Two bosons and an impurity in a one-dimensional trap

Two identical bosons A of mass 2 and an atom B of mass 3 move on a continuous line, each in a harmonic trap with ħ = ω = 1. Pairs repel by gδ(x − x′), with g(AA) = 1 and g(AB) = 5. E is the lowest level of even parity of the internal motion, without the centre of mass's ½.

Bounds are rounded outwards (lower ones down, upper ones up). Gaps come from the printed numbers.

In mass-scaled coordinates this is a plane oscillator, where a pair of reduced mass μ makes a δ line of strength γ = g√μ: 1√1 = 1.0000 for AA and 5√(6/5) = 5.4772 for AB. Each ordering fills a wedge of angle φ, with cos²φ = 1 × (6/5)/2² = 3/10 (56.789°) for AAB and cos²φ = (6/5) × (6/5)/3² = 4/25 (66.422°) for ABA. Free levels are 1, 3, 3, 5, 5, 5, 7, 7, …, and hard cores on all three pairs give 1 + 180°/66.422° in ABA, so 1 ≤ E ≤ 3.710.

In the free state with (0, 0) quanta along and across AA, √π V = 1.0000 + 2 × 5.4772 ≈ 11.954, so first order estimates 1 + 11.954/√π = 7.744, beyond even the hard-core value.

Weinstein weakens each line by letting it act on only n Hermite modes. With G their free resolvent, each negative eigenvalue of 1/γ + G(ε) is a level lifted above ε. Take ε = 2.33 and the mode exp(−x²/2), which leaves 1.83 for the motion across. On one line G = Γ(−0.665)/2Γ(−0.165) = 0.29334. Between lines √π G = Σⱼ C(2j, j) 4⁻ʲ cos²ʲφ/(2j + 1 − ε):
AA and AB: −1/1.33 + (3/20)/0.67 + (27/800)/2.67 + (27/3200)/4.67 + 0.00221/6.67 + …, so the whole series gives G = −0.28950
AB and the other AB: −1/1.33 + (2/25)/0.67 + (6/625)/2.67 + (4/3125)/4.67 + 0.000179/6.67 + …, so G = −0.35464.
On AA and the normalized sum of the AB modes (whose coupling to AA gains √2), 1/γ + G = [[1.00000 + 0.29334, −0.40941], [−0.40941, 0.18257 + 0.29334 − 0.35464]], with eigenvalues −0.0076 and 1.42. Of one free level under 2.33, none can stay, so E ≥ 2.33. At 2.38, [[1.345, −0.373], [−0.373, 0.194]] lifts zero of one, too few.

Rayleigh–Ritz with polynomials in each wedge's polar coordinates gives upper bounds. Gaps are relative to the shift from 1, about 1.91.
n | trial functions | lower | upper | gap | time
1 | 6 | 2.33 | 3.10 | 40% | 50 ms
2 | 15 | 2.869 | 2.912 | 2.3% | 50 ms
4 | 45 | 2.9045 | 2.9101 | 0.29% | 50 ms
8 | 91 | 2.9087 | 2.9101 | 0.073% | 80 ms
16 | 191 | 2.90969 | 2.91004 | 0.018% | 0.14 s
32 | 305 | 2.90993 | 2.91004 | 0.0058% | 0.32 s
So 2.90993 ≤ E ≤ 2.91004. Eight modes give 2.406 without AA (whose trial ⟨V⟩ is 0.337) and 1.392 without AB (whose trial ⟨V⟩ is 0.264).

The same methods enclose the other low levels of this symmetry.
level | free | bounds (lower at n = 8) | all cores hard
second | 3 | [3.505053, 3.505084] | 1 + 180°/56.789° ≈ 4.170 in AAB
third | 3 | [4.7934, 4.7978] | 3 + 180°/66.422° ≈ 5.710 in ABA
fourth | 5 | [5.46789, 5.46801] | 3 + 180°/56.789° ≈ 6.170 in AAB
fifth | 5 | [5.963043, 5.963048] | 1 + 360°/56.789° ≈ 7.339 in AAB
sixth | 5 | [6.700, 6.711] | 5 + 180°/66.422° ≈ 7.710 in ABA

Scaling all couplings:
g(AA), g(AB) | lower at n = 16 | upper
0.1, 0.5 | 1.546622 | 1.546676
0.5, 2.5 | 2.48268 | 2.48308
2, 10 | 3.30866 | 3.30885
10, 50 | 3.6778645 | 3.6778721